Ground-state positivity for a compass model on a tree of six sites

Each site has a spin ½ with Pauli matrices X, Y, Z, and a string is a product of these. Without a trial state, bound ⟨O⟩ from below in every ground state, for
  (a) H = X₁X₂ − Z₂Z₃ + X₃X₄ + Z₄Z₅ + Y₄Y₆
    O = −X₁X₂
  (b) H = Z₁Z₂ + X₂X₃ − Z₃Z₄ + Y₄Y₅ − X₄X₆
    O = Z₃Z₄
  (c) H = 2Z₁Z₂ + 2X₂X₃ + Z₃Z₄ + X₄X₅ + Y₄Y₆
    O = −Y₄Y₆

Lower bounds are rounded down. Percentages come from the rounded numbers as printed.

(a) No operator A can lower a ground state's energy E₀, so ⟨A†[H, A]⟩ = ⟨A†(H − E₀)A⟩ ≥ 0. Write Re for the Hermitian part. Squares have nonnegative means in any state. Take
  A₁ = 4Z₁ + 3iY₁X₂
    [H, A₁] = −8iY₁X₂ − 6Z₁ + 6Y₁Y₂Z₃
    Re(A₁†[H, A₁]) = −48 − 50X₁X₂ + 18Z₂Z₃
  A₂ = 2 + 3X₁X₂ + 2iX₁Y₂Z₃
    A₂†A₂ = 17 + 12X₁X₂ − 12Z₂Z₃
Let W = 2Re(A₁†[H, A₁]) + 3A₂†A₂, and compare it with O term by term:
operator | coefficient in W | in 64·O
X₁X₂ | 2·(−50) + 3·12 = −64 | −64
Z₂Z₃ | 2·18 + 3·(−12) = 0 | 0
1 | 2·(−48) + 3·17 = −45 | 0
So 64·O = W + 45. As ⟨W⟩ ≥ 0, ⟨O⟩ ≥ 45/64 ≥ 0.7031.

Numerically (uncertified) the least mean is 0.761, of which the bound proves 92%.

(b) A commutator with H has mean 0 in any eigenstate. Take
  A₁ = 3Y₄ − iZ₃X₄ + 2iZ₄X₆
    [H, A₁] = −2X₂Y₃X₄ + 6iZ₃X₄ − 6Y₄ − 2Z₃Z₄Y₅ − 4X₄Y₅X₆ − 6iZ₄X₆
    Re(A₁†[H, A₁]) = −36 − 2X₂X₃ + 24Z₃Z₄ − 10Y₄Y₅ + 30X₄X₆ − 4X₂Y₃Y₄X₆
  A₂ = 3X₄X₆ + iZ₃Y₄X₆ + 2iZ₄Y₅X₆
    [H, A₂] = 2X₂Y₃Y₄X₆ − 6iZ₃Y₄X₆ − 6X₄X₆ − 6iZ₄Y₅X₆ + 2Z₃Z₄ − 4Y₄Y₅
    Re(A₂†[H, A₂]) = −36 − 2X₂X₃ + 24Z₃Z₄ − 30Y₄Y₅ + 10X₄X₆ − 4X₂Y₃X₄Y₅
  A₃ = 4 + 3Y₄Y₅ − 3X₄X₆ + 2iX₂Y₃Z₄
    A₃†A₃ = 38 + 24Y₄Y₅ − 24X₄X₆ − 12X₂Y₃X₄Y₅ − 12X₂Y₃Y₄X₆
  i[H, Z₃X₄Y₅]/2 = X₂Y₃X₄Y₅ + Y₄Y₅ + Z₃Z₄, whose mean is 0
  i[H, Z₃Y₄X₆]/2 = X₂Y₃Y₄X₆ − X₄X₆ + Z₃Z₄, whose mean is 0
Let W = Re(A₁†[H, A₁]) + Re(A₂†[H, A₂]) + A₃†A₃ + 16(i[H, Z₃X₄Y₅]/2) + 16(i[H, Z₃Y₄X₆]/2):
operator | in W | in 80·O
Z₃Z₄ | 24 + 24 + 16 + 16 = 80 | 80
X₂X₃ | −2 − 2 = −4 | 0
Y₄Y₅ | −10 − 30 + 24 + 16 = 0 | 0
X₄X₆ | 30 + 10 − 24 + 16·(−1) = 0 | 0
X₂Y₃Y₄X₆ | −4 − 12 + 16 = 0 | 0
X₂Y₃X₄Y₅ | −4 − 12 + 16 = 0 | 0
1 | −36 − 36 + 38 = −34 | 0
So 80·O = W + 34 + 4X₂X₃. As ⟨W⟩ ≥ 0 and no string's mean exceeds 1 in size, ⟨O⟩ ≥ (34 − 4)/80 = 3/8 = 0.375.

Numerically the least mean is 0.470, of which the bound proves 80%.

(c) Take
  A₁ = 7Z₆ − 4iY₄X₆
    [H, A₁] = −8Z₃X₄X₆ + 8Z₄X₅X₆ + 14iY₄X₆ − 8Z₆
    Re(A₁†[H, A₁]) = −112 − 32Z₃Z₄ − 32X₄X₅ − 130Y₄Y₆
  A₂ = 8X₄ + 5iZ₄Y₆ − 4iZ₃Y₄ + 4X₅
    A₂†A₂ = 121 + 80Y₄Y₆ + 64Z₃Z₄ + 64X₄X₅
Let W = 2Re(A₁†[H, A₁]) + A₂†A₂:
operator | in W | in 180·O
Y₄Y₆ | 2·(−130) + 80 = −180 | −180
Z₃Z₄ | 2·(−32) + 64 = 0 | 0
X₄X₅ | 2·(−32) + 64 = 0 | 0
1 | 2·(−112) + 121 = −103 | 0
So 180·O = W + 103. Thus ⟨O⟩ ≥ 103/180 ≥ 0.5722.

Numerically the least mean is 0.624, of which the bound proves 92%.